Where Temple's bound loses for ¹Σ⁺, ³Σ⁺ and ³Π in LiH₂³⁺ (line with spacings R and 5R/4, R = 1.25 bohr)

Two electrons move in the continuum around fixed nuclei: Li, H(1) and H(2) lie on a line in that order, with spacings R and 5R/4, where R = 1.25. In atomic units Ĥ = h₁ + h₂ + 1/r₁₂, with h = −∇²/2 − 3/r_Li − 1/r_H(1) − 1/r_H(2). Energies omit the nuclear repulsion, 3/1.25 + 1/1.5625 + 3/2.8125 ≈ 4.107. The point group is C∞v, of whose rotations about the z axis only multiples of 45° are used to sort the states. In each of the sectors ¹Σ⁺ (totally symmetric), ³Σ⁺ and ³Π (transforming like x), the levels are E₀ ≤ E₁ ≤ …, with each multiplet counted once. How is a trial function's residual spread over kinetic energy, and what does weighting it gain?

Bounds are rounded outwards (lower ones and ρ down, upper ones up), and gaps and percentages come from the printed numbers. Gaps, w and w·m are rounded up, and shares of ‖r‖² down.

Certified lower bounds on the levels of h include −5.677 (1σ), −2.876 (2σ), −2.092 (1π), −1.895 (3σ), −1.795 (4σ), −1.338 (2π) and −1.058 (3π). Their sums bound the levels of Ĥ, as the repulsion is positive. Bazley's projection, 1/r₁₂ ≥ (Q r₁₂ Q)⁻¹ with Q spanned by the pairs of 37 orbitals, restores part of it:

sector | some low configurations without repulsion | Bazley's E₀ ≥ | Bazley's E₁ ≥
¹Σ⁺ | (1σ)² −11.354, 1σ 2σ −8.553, 1σ 3σ −7.572 | −9.787 | −7.814
³Σ⁺ | 1σ 2σ −8.553, 1σ 3σ −7.572, 1σ 4σ −7.472 | −7.906 | −7.073
³Π | 1σ 1π −7.769, 1σ 2π −7.015, 1σ 3π −6.735 | −7.105 | −6.588

For a normalized ψ of K symmetrized correlated Gaussians, λ = ⟨Ĥ⟩ is an upper bound and r = (Ĥ − λ)ψ is the residual. If λ < ρ ≤ E₁, then (Ĥ − E₀)(Ĥ − ρ) ≥ 0, which gives Temple's E₀ ≥ λ − ‖r‖²/(ρ − λ). Even with half its kinetic energy, h is certified to stay above −11. So with T the electrons' kinetic energy and any s > 0, Ĥ + c ≥ (T + s)/2 for c = 22 + s/2. Dividing the product by Ĥ + c discounts the residual's short wavelengths, and gives the weighted bound E₀ ≥ λ − μ(ρ + c)/(ρ − λ) for a certified μ ≥ 2⟨r|(T + s)⁻¹|r⟩. Both norms are rounded up far enough to cover the rounding of λ.

Both norms come from m(t) = ⟨r|exp(−tT)|r⟩, in which kinetic energies above about 1/t are damped: ‖r‖² = m(0), and μ must be at least 2∫exp(−st)m(t)dt over t > 0. That integrand is convex, so trapezoids overestimate it, and any μ ≥ Σ w·m will do. The weight w is exp(−st) times the lengths of the intervals beside t, with 2/s for the unbounded one. Each sector's first table has m for several bases, and that sum for the largest, all rounded up. Its second compares some smaller bases' gaps with their error, estimated by the height δ of their λ above the best one.

¹Σ⁺ has ρ = −7.814, s = 5 and c = 24.5:

t | m, K = 16 | m, K = 64 | m, K = 256 | w | w·m
0 | 7.91 | 1.14 | 0.292 | 2.00×10⁻⁷ | 5.84×10⁻⁸
2×10⁻⁷ | not computed | not computed | 0.0330 | 1.00×10⁻⁶ | 3.30×10⁻⁸
1×10⁻⁶ | not computed | not computed | 0.00456 | 4.80×10⁻⁶ | 2.19×10⁻⁸
5×10⁻⁶ | not computed | 0.112 | 0.000787 | 1.90×10⁻⁵ | 1.50×10⁻⁸
2×10⁻⁵ | not computed | 0.0467 | 0.000262 | 9.50×10⁻⁵ | 2.49×10⁻⁸
0.0001 | 1.63 | 0.0157 | 8.92×10⁻⁵ | 0.000480 | 4.29×10⁻⁸
0.0005 | 0.464 | 0.00436 | 3.51×10⁻⁵ | 0.00190 | 6.67×10⁻⁸
0.002 | 0.164 | 0.00146 | 1.54×10⁻⁵ | 0.00941 | 1.45×10⁻⁷
0.01 | 0.0382 | 0.000357 | 4.11×10⁻⁶ | 0.0457 | 1.88×10⁻⁷
0.05 | 0.00670 | 5.96×10⁻⁵ | 5.46×10⁻⁷ | 0.148 | 8.09×10⁻⁸
0.2 | 0.00129 | 8.38×10⁻⁶ | 5.05×10⁻⁸ | 0.203 | 1.03×10⁻⁸

The sum is at most 6.87×10⁻⁷. With μ = 6.87×10⁻⁷ and λ = −9.64911328 the gap is 6.87×10⁻⁷·16.686/1.83511328 ≤ 0.00000625, against Temple's 0.292/1.83511328 ≤ 0.160. So E₀ ∈ [−9.64911953, −9.64911328].

K | λ | δ | ‖r‖² | μ | Temple gap/δ | weighted gap/δ
4 | −9.583 | 0.0661 | 23.0 | 0.124 | 197 | 18
8 | −9.633 | 0.0161 | 13.2 | 0.0315 | 451 | 18
16 | −9.6462 | 0.00291 | 7.91 | 0.00701 | 1484 | 22
32 | −9.64881 | 0.000303 | 2.89 | 0.000765 | 5198 | 23
64 | −9.649087 | 2.63×10⁻⁵ | 1.14 | 6.86×10⁻⁵ | 23621 | 24

³Σ⁺ has ρ = −7.073, s = 5 and c = 24.5:

t | m, K = 16 | m, K = 64 | m, K = 256 | w | w·m
0 | 7.33 | 1.50 | 0.299 | 1.00×10⁻⁶ | 2.99×10⁻⁷
1×10⁻⁶ | not computed | not computed | 0.0178 | 5.00×10⁻⁶ | 8.90×10⁻⁸
5×10⁻⁶ | not computed | not computed | 0.00437 | 1.90×10⁻⁵ | 8.31×10⁻⁸
2×10⁻⁵ | not computed | 0.205 | 0.00155 | 9.50×10⁻⁵ | 1.48×10⁻⁷
0.0001 | 2.54 | 0.0823 | 0.000530 | 0.000480 | 2.55×10⁻⁷
0.0005 | 0.995 | 0.0244 | 0.000190 | 0.00190 | 3.61×10⁻⁷
0.002 | 0.475 | 0.00785 | 7.49×10⁻⁵ | 0.00941 | 7.05×10⁻⁷
0.01 | 0.132 | 0.00181 | 2.17×10⁻⁵ | 0.0457 | 9.92×10⁻⁷
0.05 | 0.0267 | 0.000384 | 4.09×10⁻⁶ | 0.148 | 6.06×10⁻⁷
0.2 | 0.00501 | 5.04×10⁻⁵ | 5.85×10⁻⁷ | 0.203 | 1.19×10⁻⁷

The sum is at most 3.66×10⁻⁶. With μ = 3.66×10⁻⁶ and λ = −7.8951949 the gap is 3.66×10⁻⁶·17.427/0.8221949 ≤ 0.0000776, against Temple's 0.299/0.8221949 ≤ 0.364. So E₀ ∈ [−7.8952725, −7.8951949].

K | λ | δ | ‖r‖² | μ | Temple gap/δ | weighted gap/δ
2 | −7.629 | 0.266 | 24.9 | 0.379 | 168 | 45
4 | −7.789 | 0.106 | 17.5 | 0.136 | 231 | 31
8 | −7.851 | 0.0442 | 12.7 | 0.0719 | 369 | 36
16 | −7.885 | 0.0102 | 7.33 | 0.0194 | 885 | 41
32 | −7.8936 | 0.00159 | 3.47 | 0.00346 | 2660 | 46

³Π has ρ = −6.588, s = 5 and c = 24.5 (its Gaussians also reach ³Φ, which Bazley's bound puts above −6.297):

t | m, K = 16 | m, K = 64 | m, K = 256 | w | w·m
0 | 6.27 | 1.36 | 0.627 | 5.00×10⁻⁶ | 3.14×10⁻⁶
5×10⁻⁶ | not computed | not computed | 0.0374 | 2.00×10⁻⁵ | 7.48×10⁻⁷
2×10⁻⁵ | not computed | 0.123 | 0.0104 | 9.50×10⁻⁵ | 9.88×10⁻⁷
0.0001 | 1.82 | 0.0406 | 0.00447 | 0.000480 | 2.15×10⁻⁶
0.0005 | 0.442 | 0.0125 | 0.00218 | 0.00190 | 4.15×10⁻⁶
0.002 | 0.156 | 0.00438 | 0.00106 | 0.00941 | 9.98×10⁻⁶
0.01 | 0.0493 | 0.00108 | 0.000346 | 0.0457 | 1.59×10⁻⁵
0.05 | 0.0119 | 0.000206 | 8.26×10⁻⁵ | 0.148 | 1.23×10⁻⁵
0.2 | 0.00239 | 3.21×10⁻⁵ | 1.54×10⁻⁵ | 0.203 | 3.13×10⁻⁶

The sum is at most 5.25×10⁻⁵. With μ = 5.25×10⁻⁵ and λ = −7.09050 the gap is 5.25×10⁻⁵·17.912/0.50250 ≤ 0.00188, against Temple's 0.627/0.50250 ≤ 1.25. So E₀ ∈ [−7.09238, −7.09050].

K | λ | δ | ‖r‖² | μ | Temple gap/δ | weighted gap/δ
2 | −6.893 | 0.198 | 22.6 | 0.318 | 374 | 94
4 | −7.029 | 0.0615 | 16.2 | 0.0955 | 597 | 63
8 | −7.072 | 0.0185 | 10.1 | 0.0303 | 1128 | 61

At most 2.72 m(t) of ‖r‖² can lie at kinetic energies T < 1/t, so the rest lies higher. That share is shown for the largest basis, using a lower bound on its ‖r‖². The table also gives the factors by which the error and the two norms fall as K grows, and the enclosure's width relative to the ionization energy (the ion's ground energy, from a separate trial function, less this level's upper bound: −5.674 + 9.649 = 3.975 for ¹Σ⁺, −5.674 + 7.895 = 2.221 for ³Σ⁺, −5.674 + 7.090 = 1.416 for ³Π).

sector | share of ‖r‖² | K | δ falls by | μ by | ‖r‖² by | width | seconds for the largest basis
¹Σ⁺ | 1 − 2.72·0.00456/0.291 ≥ 95% at T > 1000000 | 16 → 64 | 111 | 102 | 6.9 | 0.00016% | 26
³Σ⁺ | 1 − 2.72·0.0178/0.298 ≥ 83% at T > 1000000 | 8 → 32 | 28 | 21 | 3.7 | 0.0035% | 26
³Π | 1 − 2.72·0.0374/0.626 ≥ 83% at T > 200000 | 2 → 8 | 11 | 10 | 2.2 | 0.13% | 22